The anatomy of a DQG certificate for BBr at 3.2 Å, (10e, 8o)

The bond is stretched from 1.89 to 3.2 Å. H is the Coulomb Hamiltonian of 10 electrons in the 8 natural orbitals of a ¹A₁ CASSCF/cc-pVDZ solution, with 15 inner orbitals (8 a₁, 1 a₂, 3 b₁, 3 b₂) kept full. This finite model is defined by its integrals in double precision, and its lower bounds say nothing about the continuum.

Orbitals (C2v labels; main atomic weights):
1 (a₁): Br 4sσ
2 (b₁), 3 (b₂): Br 4pπ
4 (a₁): σ; B 2s 84%, Br 4p 14%
5 (a₁): σ; Br 4p 59%, B 2p 26%
6 (a₁): σ*; B 2p 70%, Br 4p 27%
7 (b₁), 8 (b₂): B 2pπ

The determinant Φ with occupations |22222000⟩ lies at −2596.8833 hartree. E is H's lowest singlet eigenvalue, in millihartree (mEh) from there, and −E will be called the correlation energy. Which spin and symmetry blocks of the D, Q and G conditions carry the lower bound, and which squares hold its slack?

Energy bounds are rounded outwards (lower ones down, upper ones up). The gaps and percentages that follow come from the printed numbers, except the channels' shares in Φ and Ψ, which are rounded to add up to 100%.

⟨H⟩ is linear in the one- and two-electron density matrices (the moments), so its minimum under conditions that every state obeys is a lower bound, here certified in interval arithmetic. The minimizing moments are called the optimum. With annihilators a, occupations n = a†a and their total N, ⟨B†B⟩ ≥ 0 for any linear combination B of monomials aa (D), a†a† (Q) or a†a (G). For aaa (T1) or a†aa (T2), the three-electron terms cancel in ⟨B†B + BB†⟩ ≥ 0. T2′ is ⟨B†B + CC†⟩ ≥ 0, where C is of type a†aa and B adds single annihilators to it. The moments are spin-invariant, and obey the sum rules ⟨X(N − 10)⟩ = ⟨XS_z⟩ = 0 for X = 1 or a†a. So the 10 electrons form 15 singlet and 30 triplet pairs, and the 6 holes 6 and 9. The singlet operators are P(p,q) = (a_p↑a_q↓ + a_q↑a_p↓)/√2, P(p,p) = a_p↑a_p↓ and C(p,q) = (a†_p↑a_q↑ + a†_p↓a_q↓)/√2, and the triplets are represented by R(p,q) = a_p↑a_q↑ and M(p,q) = a†_p↑a_q↓. Each condition thus splits into a singlet and a triplet channel, which are matrices with a row for each operator.

Full CI (328 ¹A₁ functions) gives a state Ψ with the leading weights |22222000⟩ 0.842, |22220200⟩ 0.055, |22202002⟩ 0.014, |22202020⟩ 0.014, |21221110⟩ 0.010, |22121101⟩ 0.010 and occupations 2.000, 1.981, 1.981, 1.893, 1.811, 0.185, 0.074, 0.074. Ψ proves E ≤ −81.9828 and is numerically exact, so a lower bound's gap to that is its own slack. DQG gives E ≥ −88.18 in 0.1 s, a gap of 6.1972 mEh, or 7.6% of the correlation energy.

The multipliers found write H − L = Σ w B†B, with L the bound and w ≥ 0 in mEh, up to the sum rules and the spin average. So in Φ the squares add up to −L = 88.18 mEh. These are the largest, with the leading terms of each normalized B (all such details are uncertified).
block | terms of B that annihilate Φ | its other terms | w | ⟨B†B⟩ in Φ | product
Q singlet A₁ | 0.80 P†(4,4) − 0.49 P†(4,5) + 0.19 P†(5,5) + … | 0.17 P†(7,7) + 0.17 P†(8,8) + 0.11 P†(6,6) | 480 | 0.074 | 35.5
G singlet A₁ | 0.51 C(5,6) + 0.42 C(7,7) + 0.42 C(8,8) + … | 0.31 C(4,4) − 0.19 C(2,2) − 0.19 C(3,3) + 0.17 C(6,5) − 0.06 C(7,2) + … | 586 | 0.037 | 21.7
Q singlet A₁ | 0.64 P†(5,5) − 0.47 P†(5,6) + 0.46 P†(4,5) + … | 0.20 P†(6,6) | 300 | 0.039 | 11.7
D singlet A₁ | 0.62 P(7,7) + 0.62 P(8,8) + 0.33 P(6,6) + … | 0.21 P(4,4) + 0.15 P(5,5) − 0.14 P(4,5) + … | 39.3 | 0.089 | 3.50
That is 82% of the sum.

In Ψ they add up to the gap, and the bound would be exact if every B annihilated Ψ. These are the largest there.
block | terms of B that annihilate Φ | its other terms | w | ⟨B†B⟩ in Ψ | product
Q singlet A₁ | 0.80 P†(4,4) − 0.49 P†(4,5) + 0.19 P†(5,5) + … | 0.17 P†(7,7) + 0.17 P†(8,8) + 0.11 P†(6,6) | 480 | 0.0061 | 2.93
G singlet A₁ | 0.62 C(4,6) + 0.51 C(1,5) + 0.32 C(4,5) + … | 0.16 C(1,1) + 0.09 C(6,4) − 0.08 C(2,2) − 0.08 C(3,3) + … | 131 | 0.0071 | 0.930
G singlet A₁ | 0.51 C(5,6) + 0.42 C(7,7) + 0.42 C(8,8) + … | 0.31 C(4,4) − 0.19 C(2,2) − 0.19 C(3,3) + 0.17 C(6,5) − 0.06 C(7,2) + … | 586 | 0.0012 | 0.703
G triplet A₁ | 0.71 M(4,4) − 0.46 M(4,5) − 0.28 M(5,4) + … | 0.03 M(6,5) | 441 | 0.00097 | 0.428
That is 81% of the sum.

Each channel's share of those two sums, over all its squares before rounding, and the bound without it:
channel | rows | in Φ | in Ψ | E ≥ without it | factor on the gap
D singlet | 36 | 4% | 3% | −90.96 | ×1.45
D triplet | 28 | < 1% | < 1% | −88.18 | ×1.00
Q singlet | 36 | 59% | 50% | −122.8 | ×6.59
Q triplet | 28 | 3% | 2% | −95.30 | ×2.15
G singlet | 64 | 33% | 35% | −274.8 | ×31.1
G triplet | 64 | 1% | 10% | −105.3 | ×3.76

Without the G singlet, the optimum violates G, for example on orbitals 5 [σ], 6 [σ*] and 8 [B 2pπ]. Take B₁ = a†₆↓a₅↓, B₂ = n₈↓ and B₃ = a†₅↑a₆↑.
rounded mean of | Ψ | optimum
B₁†B₁ = n₅↓(1−n₆↓) = n₅↓ − n₅↓n₆↓ | 0.894 | 0.662
B₂†B₂ = n₈↓ | 0.037 | 0.418
B₃†B₃ = (1−n₅↑)n₆↑ = n₆↑ − n₅↑n₆↑ | 0.080 | 0.264
B₁†B₂ = n₈↓a†₅↓a₆↓ | −0.004 | −0.176
B₁†B₃ = a†₅↓a₆↓a†₅↑a₆↑ = a†₅↑a†₅↓a₆↓a₆↑ | −0.222 | −0.383
B₂†B₃ = n₈↓a†₅↑a₆↑ | −0.004 | −0.177
For B = B₁ + B₂ + 2B₃, the last column gives ⟨B†B⟩ = 0.662 + 0.418 + 4×0.264 − 2×0.176 − 4×0.383 − 4×0.177 = −0.456, against 0.339 in Ψ.

Without the Q singlet, the optimum violates Q, for example on orbital 3 [Br 4pπ]. For B = a†₃↑a†₃↓, B†B = (1−n₃↑)(1−n₃↓) = 1 − n₃↑ − n₃↓ + n₃↑n₃↓ has the rounded mean 0.000 in Ψ, but −0.034 in that optimum.

Without the G triplet, the optimum violates G, for example on orbital 4 [σ]. For B = a†₄↑a₄↓, B†B = (1−n₄↑)n₄↓ = n₄↓ − n₄↑n₄↓ has the mean 0.015 in Ψ, but −0.017 in that optimum.

Without the Q triplet, the optimum violates Q, for example on orbitals 2, 3 [Br 4pπ]. For B = a†₂↑a†₃↑, B†B = (1−n₂↑)(1−n₃↑) = 1 − n₂↑ − n₃↑ + n₂↑n₃↑ has the rounded mean 0.000 in Ψ, but −0.007 in that optimum.

Without the D singlet, the optimum violates D, for example on orbitals 4 [σ] and 7, 8 [B 2pπ]. Take B₁ = a₄↓a₄↑, B₂ = a₇↓a₇↑ and B₃ = a₈↓a₈↑.
rounded mean of | Ψ | optimum
B₁†B₁ = n₄↑n₄↓ | 0.931 | 0.918
B₂†B₂ = n₇↑n₇↓ | 0.028 | 0.018
B₃†B₃ = n₈↑n₈↓ | 0.028 | 0.018
B₁†B₂ = a†₄↑a†₄↓a₇↓a₇↑ | −0.120 | −0.122
B₁†B₃ = a†₄↑a†₄↓a₈↓a₈↑ | −0.120 | −0.122
B₂†B₃ = a†₇↑a†₇↓a₈↓a₈↑ | 0.027 | −0.021
For B = B₁ + 3B₂ + 3B₃, the last column gives ⟨B†B⟩ = 0.918 + 9×0.018 + 9×0.018 − 6×0.122 − 6×0.122 − 18×0.021 = −0.600, against 0.481 in Ψ.

Dropping a single symmetry block of G gives these lower bounds, and factors on the gap.
symmetry | rows | singlet | triplet
A₁ | 24 | −274.0 (×31.0) | −105.2 (×3.75)
A₂ | 8 | −88.20 (×1.00) | −88.21 (×1.00)
B₁ | 16 | −88.83 (×1.10) | −88.20 (×1.00)
B₂ | 16 | −88.83 (×1.10) | −88.20 (×1.00)

Adding three-index channels to DQG, one at a time:
added | rows | E ≥ | gap closed | seconds
T1 doublet | 168 | −86.82 | 22% | 0.2
T1 quartet | 56 | −88.18 | 0% | 0.1
T2′ doublet | 520 | −82.0448 | 99% | 1.1
T2′ quartet | 224 | −85.48 | 44% | 0.2
all four | 968 | −82.0411 | 99.1% | 1.5